Ground-state bootstrap of a soft mode with two components

On the whole of ℝ², with ħ = 1, H = ½(p_x² + p_y²) + V and
  V = (x² + y²) + 0.5(x² + y²)² − 3x².
Bound the ground energy E₀ on both sides.

Bounds, including derived ones, are rounded outwards (lower ones down, upper ones up). Widths, growth factors and percentages come from the printed numbers, and keep two significant digits.

Expanded, V = 0.5x⁴ + x²y² + 0.5y⁴ − 2x² + y². The ground state is invariant under y → −y and x → −x. The partial derivatives of V are
  V_x = 2x³ + 2xy² − 4x
  V_y = 2x²y + 2y³ + 2y
Stationarity, ⟨[H, O]⟩ = 0, gives
  O = xp_x: ⟨p_x²⟩ = 2⟨x⁴⟩ + 2⟨x²y²⟩ − 4⟨x²⟩
  O = yp_y: ⟨p_y²⟩ = 2⟨x²y²⟩ + 2⟨y⁴⟩ + 2⟨y²⟩
So E₀ = ⟨ε⟩, with ε = 1.5x⁴ + 3x²y² + 1.5y⁴ − 4x² + 2y².

Every state has ⟨O†O⟩ ≥ 0, and the ground state also has ⟨O†[H, O]⟩ ≥ 0, as O cannot lower its energy. For O = ∂_x + W, with a polynomial W, these are ⟨P⟩ ≥ 0 and ⟨N⟩ ≥ 0, where
  P = xV_x + W² − W_x, N = ½V_xx − 2WV_x + 0.5|∇W|², and likewise in the other variables.

From below:
  O = ∂_x + 0.3x: P₁ = 2x⁴ + 2x²y² − 3.91x² − 0.3
  O = ∂_y + 2.5y: P₂ = 2x²y² + 2y⁴ + 8.25y² − 2.5
  ε − 0.5P₁ − 0.5P₂ = 0.5x⁴ + x²y² + 0.5y⁴ − 2.045x² − 2.125y² + 1.4
This equals −0.9 + 0.08x² + vᵀGv, where the positive pivots of G's Gaussian elimination show that it is a sum of squares:
  v = (x² + y², 1), G = [0.5, −1.0625; −1.0625, 2.3], pivots ≈ 0.50, 0.042
Hence E₀ ≥ −0.9.

From above:
  O = ∂_x + 1.3x: N₃ = −5.2x⁴ − 5.2x²y² + 13.4x² + y² − 1.155
  O = ∂_y + 2.4y: N₄ = −9.6x²y² − 9.6y⁴ + x² − 6.6y² + 3.88
  −ε − 0.3N₃ − 0.23N₄ = 0.06x⁴ + 0.768x²y² + 0.708y⁴ − 0.25x² − 0.782y² − 0.5459
This equals −0.82 + 0.4x²y² + vᵀGv:
  v = (y², x², 1), G = [0.708, 0.184, −0.391; 0.184, 0.06, −0.125; −0.391, −0.125, 0.2741], pivots ≈ 0.71, 0.012, 0.013
Hence E₀ ≤ 0.82.

From below:
  O = ∂_x − 1.2x + 0.64x³ + 0.18xy²: P₅ = 0.4096x⁶ + 0.2304x⁴y² + 0.0324x²y⁴ + 0.464x⁴ + 1.568x²y² − 4.48x² − 0.18y² + 1.2
  O = ∂_x − x + 0.62x³ + 0.24xy²: N₆ = −2.48x⁶ − 3.44x⁴y² − 0.96x²y⁴ + 10.6898x⁴ + 6.4816x²y² + 0.0288y⁴ − 6.86x² + 0.76y² − 1.5
  O = ∂_y + 1.5y + 0.48x²y + 0.4y³: P₇ = 0.2304x⁴y² + 0.384x²y⁴ + 0.16y⁶ + 3.44x²y² + 3.2y⁴ − 0.48x² + 3.05y² − 1.5
  O = ∂_y + 2.3y + 0.03x²y + 0.48y³: N₈ = −0.12x⁴y² − 2.04x²y⁴ − 1.92y⁶ + 0.00045x⁴ − 9.275x²y² − 10.0832y⁴ + 1.069x² − 2.888y² + 3.645
  ε − 0.67P₅ − 0.111N₆ − 0.618P₇ − 0.0578N₈ = 0.000848x⁶ + 0.0920208x⁴y² − 0.034548x²y⁴ + 0.012096y⁶ + 0.00252619x⁴ − 0.3598426x²y² + 0.10201216y⁴ − 0.0020882x² + 0.3182664y² + 0.078819
This equals 0.07 + 0.000848x⁶ + Σ vᵀGv:
  v = (y², x², 1), G = [0.04601216, −0.0099213, −0.0008668; −0.0099213, 0.00252619, −0.0010441; −0.0008668, −0.0010441, 0.008819], pivots ≈ 0.046, 3.9×10⁻⁴, 0.0049
  v = (y³, x²y, y), G = [0.012096, −0.017274, 0.028; −0.017274, 0.0920208, −0.17; 0.028, −0.17, 0.32], pivots ≈ 0.012, 0.067, 0.0042
Hence E₀ ≥ 0.07.

Give weight 1 to x and y and weight 2 to each momentum. Both conditions, for all O up to a total weight, and stationarity, for products of two such O, form a semidefinite program in the moments. Its least and greatest ⟨H⟩ bound E₀, and its duals are checked exactly. The width between the bounds is relative to the zero-point energy, E₀ − min V ≈ 2.27.

constraints | free moments | lower | upper | width | seconds
⟨V⟩ with position moments only | 5 | −2.0001 | none | — | 0.03
weight 2, without ⟨O†[H, O]⟩ ≥ 0 | 5 | −0.71 | none | — | 0.03
weight 2 (8 operators) | 5 | −0.71 | 0.78 | 0.66 | 0.05
weight 3 (16 operators) | 10 | 0.181 | 0.58 | 0.18 | 0.08
weight 4 (30 operators) | 16 | 0.2662 | 0.38 | 0.050 | 0.1
weight 5 (50 operators) | 25 | 0.268108 | 0.2707 | 0.0011 | 0.3
weight 6 (80 operators) | 35 | 0.2681400 | 0.2681486 | 3.8×10⁻⁶ | 0.9
weight 7 (120 operators) | 49 | 0.26814112 | 0.26814117 | 2.2×10⁻⁸ | 3

Trial states give E₀ ≤ 0.281 (Hartree product) and E₀ ≤ 0.26814117 (44 oscillator states a variable). The bootstrap's upper bound passes the first at weight 5.

With constraints left out at weight 5, each bound's distance from the opposite end of the best interval, [0.26814112, 0.26814117], grows by the factor in brackets:

restriction | lower | upper
momenta appear in no product | 0.12 (×4500) | 0.62 (×140)
no O above weight 2 mixes variables | 0.253 (×460) | 0.39 (×48)
⟨O†O⟩ only to weight 4 | 0.26800 (×4.3) | 0.320 (×20)
no O of weight 5 acts on x | 0.2666 (×46) | 0.38 (×44)
no O of weight 5 acts on y | 0.26752 (×19) | 0.336 (×27)

The same constraints bound other means. The further columns are uncertified.

mean of | certified at weight 5 | a loose optimum at weight 2, without ⟨O†[H, O]⟩ ≥ 0 | Hartree product state
x² | [1.1509, 1.1537] | 1.834 | 1.14
y² | [0.21749, 0.21760] | 0.20 | 0.21
x²y² | [0.22650, 0.22697] | 0.22 | 0.24
x⁴ | [2.3658, 2.3740] | 3.519 | 2.34
p_x² | [0.5810, 0.5874] | 0.14 | 0.58

The loose optimum has ⟨x⁴⟩/⟨x²⟩² = 1.05, while the true ratio is in [1.777, 1.793]. O = x − 0.11x³ − 0.02xy² has zero mean, ⟨O[H, O]⟩ ≤ 0.2464 and ⟨O²⟩ ≥ 0.6995, so E₁ − E₀ ≤ 0.353 (diagonalization gives 0.328). A Gaussian with variances 0.24 and 0.21, centred at (1, 0), gives E₀ ≤ 0.480, above the best upper bound by 9.3% of the zero-point energy.